Classical Heisenberg spins on the lattice of coupled ladders, with J₁, J₁′, J₂, J₃ and J₄

The infinite lattice of coupled ladders has sites (0,0), (3,0), repeated with periods (0,3) and (7,0), with metric R² = x² + y². Each site has a classical unit vector S in three dimensions, and H = Σ J Sᵢ·Sⱼ, counting each pair once, with couplings labelled by symmetry class.

class | R² | example | pairs per site
1 | 9 | (0,0) to (0,3) | 1
1′ | 9 | (0,0) to (3,0) | 1/2
2 | 16 | (−4,0) to (0,0) | 1/2
3 | 18 | (0,0) to (3,3) | 1
4 | 25 | (−4,0) to (0,3) | 1

Bound the ground-state energy per site, E₀, for (J₁, J₁′, J₂, J₃, J₄) = (−3, 2, 2, 2, −1), (5, −5, −3, −2, 1), (6, −5, 2, 1, 1) and (6, 1, 4, 1, 2).

The Luttinger–Tisza method relaxes |S| = 1 on every site to ⟨|S|²⟩ = 1 on average. The energy is then a quadratic form in Fourier modes, so E₀ ≥ min λ(k), where λ is the lowest eigenvalue of Λ = ½ Σ J e^(ik·r), summed over the separations r from one sublattice to another. Here k·r = ux + vy, and the sublattices are those of (0,0) and (3,0). The nonzero upper entries are
Λ₁₁ = Λ₂₂ = J₁ cos 3v
Λ₁₂ = (1/2)J₁′ e^(3iu) + (1/2)J₂ e^(−4iu) + (1/2)J₃(e^(i(3u+3v)) + e^(i(3u−3v))) + (1/2)J₄(e^(i(−4u+3v)) + e^(i(−4u−3v)))

Symmetric points of the zone, with some exact eigenvalues, are:
k₁ = (0°, 0°): (2J₁ − J₁′ − J₂ − 2J₃ − 2J₄)/2, (2J₁ + J₁′ + J₂ + 2J₃ + 2J₄)/2
k₂ = (25.7°, 0°): (2J₁ + J₁′ − J₂ + 2J₃ − 2J₄)/2, (2J₁ − J₁′ + J₂ − 2J₃ + 2J₄)/2
k₃ = (0°, 60°): (J₁′ + J₂ − 2J₁ − 2J₃ − 2J₄)/2, (2J₃ + 2J₄ − 2J₁ − J₁′ − J₂)/2
k₄ = (25.7°, 60°): (J₂ + 2J₃ − 2J₁ − J₁′ − 2J₄)/2, (J₁′ + 2J₄ − 2J₁ − J₂ − 2J₃)/2

For (−3, 2, 2, 2, −1), in terms of each class's mean C = ⟨Sᵢ·Sⱼ⟩, the energy per site is E = −3C₁ + C₁′ + C₂ + 2C₃ − C₄ ≥ −8. A squared sum of the spins a, b, c, … of a cluster is never negative, and averaging it over the cluster's symmetry images constrains these means. Brackets give the classes of its pairs.
On the rectangle a (−4,0), b (0,0), c (−4,3), d (0,3) [ac, bd in class 1; ab, cd in 2; ad, bc in 4], ⟨|a + b − c − d|²⟩ = 4 − 4C₁ + 4C₂ − 4C₄, so L₁ = 1 − C₁ + C₂ − C₄ ≥ 0. So E + 6 = L₁ + 2(1 − C₁) + (1 + C₁′) + 2(1 + C₃) ≥ 0.
In floating point, λ = −6, −6, 2, 0 at the symmetric points. The least found is −6, at k₁ and k₂.
Collinear spins at azimuth k·r + φ on the site at r (one φ for each sublattice), with k = (0°, 0°), φ = (0°, 180°), all at polar angle 90° (as whenever none is given), have C = (1, −1, −1, −1, −1) and E = −6. So E₀ = −6. Relative to the size of the upper bound, the gaps were 33% (bonds) and 0 (squares). The lower bound used only ⟨|S|²⟩ = 1, so it holds for every mode. The uniform mode has eigenvalue 0, so at magnetization M, E ≥ −6 + 6M², and a field h ≥ 12, which adds −hM, saturates the spins.

For (5, −5, −3, −2, 1), E = 5C₁ − (5/2)C₁′ − (3/2)C₂ − 2C₃ + C₄ ≥ −12.
On the square a (0,0), b (3,0), c (0,3), d (3,3) [ac, bd in 1; ab, cd in 1′; ad, bc in 3], ⟨|a − b + c − d|²⟩ = 4 + 4C₁ − 4C₁′ − 4C₃, so L₂ = 1 + C₁ − C₁′ − C₃ ≥ 0. So E + 8 = 2L₂ + 3(1 + C₁) + (1/2)(1 − C₁′) + (3/2)(1 − C₂) + (1 + C₄) ≥ 0.
Here λ = 0, 1, −8, −7 at the symmetric points. The least found is −8, at k₃.
Collinear spins with k = (0°, 60°), φ = (0°, 0°) have C = (−1, 1, 1, −1, −1) and E = −8. So E₀ = −8. The gaps were 50% (bonds) and 0 (squares).

For (6, −5, 2, 1, 1), E = 6C₁ − (5/2)C₁′ + C₂ + C₃ + C₄ ≥ −23/2.
On the sites of L₁, ⟨|a + b + c + d|²⟩ = 4 + 4C₁ + 4C₂ + 4C₄, so L₃ = 1 + C₁ + C₂ + C₄ ≥ 0. So E + 19/2 = L₃ + 5(1 + C₁) + (5/2)(1 − C₁′) + (1 + C₃) ≥ 0.
Here λ = 11/2, 5/2, −19/2, −19/2 at the symmetric points. The least found is −19/2, at k₃ and k₄.
Collinear spins with k = (0°, 60°), φ = (0°, 0°) have C = (−1, 1, 1, −1, −1) and E = −19/2. So E₀ = −19/2. The gaps were 21% (bonds) and 0 (squares).

For (6, 1, 4, 1, 2), E = 6C₁ + (1/2)C₁′ + 2C₂ + C₃ + 2C₄ ≥ −23/2.
On (0,0), (3,0), (0,3) [ac in 1; ab in 1′; bc in 3], ⟨|a + b + 2c|²⟩ = 6 + 4C₁ + 2C₁′ + 4C₃, so L₄ = 3 + 2C₁ + C₁′ + 2C₃ ≥ 0. So E + 13/2 = 2L₃ + (1/2)L₄ + 3(1 + C₁) ≥ 0.
Here λ = 1/2, 7/2, −13/2, −13/2 at the symmetric points. The least found is −13/2, at k₃ and k₄.
Collinear spins with k = (0°, 60°), φ = (0°, 0°) have C = (−1, 1, 1, −1, −1) and E = −13/2. So E₀ = −13/2. The gaps were 77% (bonds) and 0 (squares).